A strict-correlation bound on the ground state of three electrons hopping on 11 sites of a kagome lattice

A finite lattice model has three spin-polarized electrons, at most one per site. Along two unit vectors at 60°, the sites are A (3,0), B (2,1), C (0,2), D (2,2), E (3,2), F (0,3), G (2,3), H (0,4), J (1,4), K (2,4), L (0,5):

      A
     B
  C   D E
   F   G
    H J K
     L

The Coulomb pair energy 100/r is rounded to w = 100, 58, 50, 38, 33, 29, 28, 23 at squared distances r² = 1, 3, 4, 7, 9, 12, 13, 19. With n_i counting the particles on site i, the Hamiltonian is Ĥ = T + W, where W is the total repulsion and T hops with amplitude −t = −50 along the bonds AB, BD, CF, DE, DG, EG, FH, GJ, GK, HJ, HL, JK, JL. E₀ is its lowest eigenvalue.

Bounds are rounded outwards (lower ones down, upper ones up). Gaps come from the printed numbers.

The pair energies are
    B  C   D   E   F   G   H   J   K   L
A 100 38  58  50  33  38  28  29  28  23
B     58 100  58  50  50  38  38  33  29
C         50  33 100  38  50  38  29  33
D            100  58 100  50  58  50  38
E                 38 100  38  50  58  33
F                     50 100  58  38  50
G                         58 100 100  50
H                            100  50 100
J                                100 100
K                                     58

Upper bounds. Without hopping, the best configuration (list of occupied sites) is ACL, with repulsion 38 + 23 + 33 = 94, so E₀ ≤ 94. A trial vector from diagonalizing 165 states gives E₀ ≤ −160.69, with ⟨n⟩ = A 0.41, B 0.39, C 0.16, D 0.22, E 0.19, F 0.26, G 0.33, H 0.33, J 0.28, K 0.21, L 0.23 (rounding makes them total 3.01). Gaps are relative to the 254.69 that hopping gains.

Lower bounds. For any potential u, Ĥ = (T + Σ u_i n_i) + (W − Σ u_i n_i). The first part describes free fermions, and is at least the sum of its lowest filled levels, which are rounded down here. The second is classical, and is at least its minimum over the 165 configurations.
1. Take u = 0. The filled levels sum to −144.27 − 101.33 − 63.84 = −309.44. The classical minimum is 94, at ACL. So E₀ ≥ −215.44 (gap 21%).
2. Take the mean field of the trial occupations, Σ_{j≠i} w_ij ⟨n_j⟩, rounded and shifted: u = (0, 33, 18, 73, 43, 37, 58, 42, 63, 35, 26). The filled levels sum to −94.09 − 57.93 − 37.09 = −189.11. The classical minimum is 146 − 154 = −8, at CDJ. So E₀ ≥ −197.11 (gap 14%).
3. Maximize over u, which is Kohn–Sham theory with the strictly correlated functional, and round: u = (0, 22, 2, 50, 25, 26, 38, 29, 37, 13, 12). The filled levels sum to −113.83 − 72.75 − 46.87 = −233.45. The classical minimum is 136 − 79 = 57, at ADH (tied with 11 others). So E₀ ≥ −176.45 (gap 6.2%).

Before u is rounded, mixtures of the free ground states and of the classical minima share one density, A 0.32, B 0.35, C 0.21, D 0.25, E 0.19, F 0.28, G 0.33, H 0.31, J 0.31, K 0.22, L 0.23 (uncertified). The determinant of the filled levels is itself a trial state, with energy at most −158.0. The gap of 15.76 has two sources: the trial vector lies 2.06 above step 3's sum of levels and 13.70 above its classical minimum. Eight of the vector's likeliest configurations are
configuration | repulsion W | Σu | W − Σu above its minimum | probability
AGH | 38 + 28 + 58 = 124 | 67 | 0 | 0.049
BGH | 50 + 38 + 58 = 146 | 89 | 0 | 0.046
AGL | 38 + 23 + 50 = 111 | 50 | 4 | 0.032
BGL | 50 + 29 + 50 = 129 | 72 | 0 | 0.030
AFG | 33 + 38 + 50 = 121 | 64 | 0 | 0.028
BHK | 38 + 33 + 50 = 121 | 64 | 0 | 0.028
BFG | 50 + 50 + 50 = 150 | 86 | 7 | 0.027
AEH | 50 + 28 + 38 = 116 | 54 | 5 | 0.025

Changing the hopping, with u optimized anew and each gap relative to that hopping's gain:
t | E₀ ≥, with u = 0 | E₀ ≥, best u | E₀ ≤ | gap
2 | 81.6 | 91.91 | 92.70 | 61%
5 | 63.0 | 81.91 | 85.15 | 37%
20 | −29.8 | 2.99 | 14.74 | 15%
50 | −215.5 | −176.45 | −160.69 | 6.2%
200 | −1143.7 | −1100.92 | −1081.35 | 1.7%